Testing whether energies add for a linear rotor in an axial field

(a) A linear rotor has H = L² + V with V = −cos θ + 2 cos²θ, in units of its rotational constant. E₀ is its lowest energy. The ground state has no node, so work among functions of θ alone. Here ∇²ψ = ψ″ + ψ′ cot θ, with weight sin θ. With c = cos θ ∈ [−1, 1], V = 2c² − c. Let e₁ and e₂ be the corresponding energies with V replaced by V₁ = −c and by V₂ = 2c². Prove or refute the claim E₀ ≥ e₁ + e₂.
(b) As in (a), with V = −6 cos θ + 2 cos²θ (which becomes 2c² − 6c) and V₁ = −6c.

Bounds are rounded outwards (lower ones down, upper ones up). Percentages and bounds on e₁ + e₂ come from the rounded numbers as printed.

(a) Adding the two Hamiltonians counts the kinetic energy twice, so the claim is not automatic. For real W(θ), integrating ‖ψ′ + Wψ‖² by parts gives H = A†A + U, with A = d/dθ + W and U = V + div W − W², where div W = W′ + W cot θ. As A†A ≥ 0, H ≥ inf U, and a number lies under U if the difference can be written with no negative term.

For V₁. Take ψ = 1 + c/2, so that ψ′ = −(1/2) sin θ. Averaging over the normalized measure, ⟨cⁿ⁺²⟩/⟨cⁿ⟩ = (n + 1)/(n + 3) and odd moments vanish, so ⟨c²⟩ = 1/3. Then
  norm = ⟨c²/4 + c + 1⟩ = 1/12 + 1 = 13/12
  kinetic = ⟨−c²/4 + 1/4⟩ = −1/12 + 1/4 = 1/6
  potential = ⟨−c³/4 − c² − c⟩ = −1/3
and e₁ ≤ (1/6 − 1/3)/(13/12) = −2/13 < −0.1538.

For V₂. Take ψ = 1 − c²/4, so that ψ′ = (c/2) sin θ. Averaging over the normalized measure, ⟨cⁿ⁺²⟩/⟨cⁿ⟩ = (n + 1)/(n + 3) and odd moments vanish, so ⟨c²⟩ = 1/3, ⟨c⁴⟩ = 1/5 and ⟨c⁶⟩ = 1/7. Then
  norm = ⟨c⁴/16 − c²/2 + 1⟩ = 1/80 − 1/6 + 1 = 203/240
  kinetic = ⟨−c⁴/4 + c²/4⟩ = −1/20 + 1/12 = 1/30
  potential = ⟨c⁶/8 − c⁴ + 2c²⟩ = 1/56 − 1/5 + 2/3 = 407/840
and e₂ ≤ (1/30 + 407/840)/(203/240) = 30/49 < 0.6123.

For V. With W = (bc + a) sin θ, U = b²c⁴ + 2abc³ + (a² − b² + 3b + 2)c² + (−2ab + 2a − 1)c − a² − b, and inf U is largest near a = 0.335 and b = −0.588. For W = (1/3 − 7c/12) sin θ,
  div W = −7c²/4 + 2c/3 + 7/12 and W² = −49c⁴/144 + 7c³/18 + 11c²/48 − 7c/18 + 1/9
  U = 49c⁴/144 − 7c³/18 + c²/48 + c/18 + 17/36
  U − 58/125 = (49/144)(c² − 4c/7 − 3/20)² + (17/1440)(c − 2/17)² + 219/544000 ≥ 0
so E₀ ≥ 58/125 = 0.464.

So e₁ + e₂ ≤ 0.4585 < 0.4640 ≤ E₀, and the claim is true here. Numerically (uncertified) e₁ ≈ −0.15766, e₂ ≈ 0.61131 and E₀ ≈ 0.50469, so the sum is off by 8.1% of the zero-point energy (0.630).

(b) For V₁. Take ψ = 1 + 2c + c², so that ψ′ = (−2c − 2) sin θ. Averaging over the normalized measure, ⟨cⁿ⁺²⟩/⟨cⁿ⟩ = (n + 1)/(n + 3) and odd moments vanish, so ⟨c²⟩ = 1/3 and ⟨c⁴⟩ = 1/5. Then
  norm = ⟨c⁴ + 4c³ + 6c² + 4c + 1⟩ = 1/5 + 2 + 1 = 16/5
  kinetic = ⟨−4c⁴ − 8c³ + 8c + 4⟩ = −4/5 + 4 = 16/5
  potential = ⟨−6c⁵ − 24c⁴ − 36c³ − 24c² − 6c⟩ = −24/5 − 8 = −64/5
and e₁ ≤ (16/5 − 64/5)/(16/5) = −3.

For V₂. Take ψ = 1 − c²/4, so that ψ′ = (c/2) sin θ. Averaging over the normalized measure, ⟨cⁿ⁺²⟩/⟨cⁿ⟩ = (n + 1)/(n + 3) and odd moments vanish, so ⟨c²⟩ = 1/3, ⟨c⁴⟩ = 1/5 and ⟨c⁶⟩ = 1/7. Then
  norm = ⟨c⁴/16 − c²/2 + 1⟩ = 1/80 − 1/6 + 1 = 203/240
  kinetic = ⟨−c⁴/4 + c²/4⟩ = −1/20 + 1/12 = 1/30
  potential = ⟨c⁶/8 − c⁴ + 2c²⟩ = 1/56 − 1/5 + 2/3 = 407/840
and e₂ ≤ (1/30 + 407/840)/(203/240) = 30/49 < 0.613.

For V. With W = a sin θ, U = (a² + 2)c² + (2a − 6)c − a², and inf U is largest near a = 1.05. For W = sin θ,
  div W = 2c and W² = 1 − c²
  U = 3c² − 4c − 1
  U + 7/3 = 3c² − 4c + 4/3 = 3(c − 2/3)² ≥ 0
so E₀ ≥ −7/3 > −2.334.

So e₁ + e₂ ≤ −2.387 < −2.334 ≤ E₀, and the claim is true here. Numerically (uncertified) e₁ ≈ −3.0602, e₂ ≈ 0.6113 and E₀ ≈ −1.9662, so the sum is off by 24% of the zero-point energy (2.03).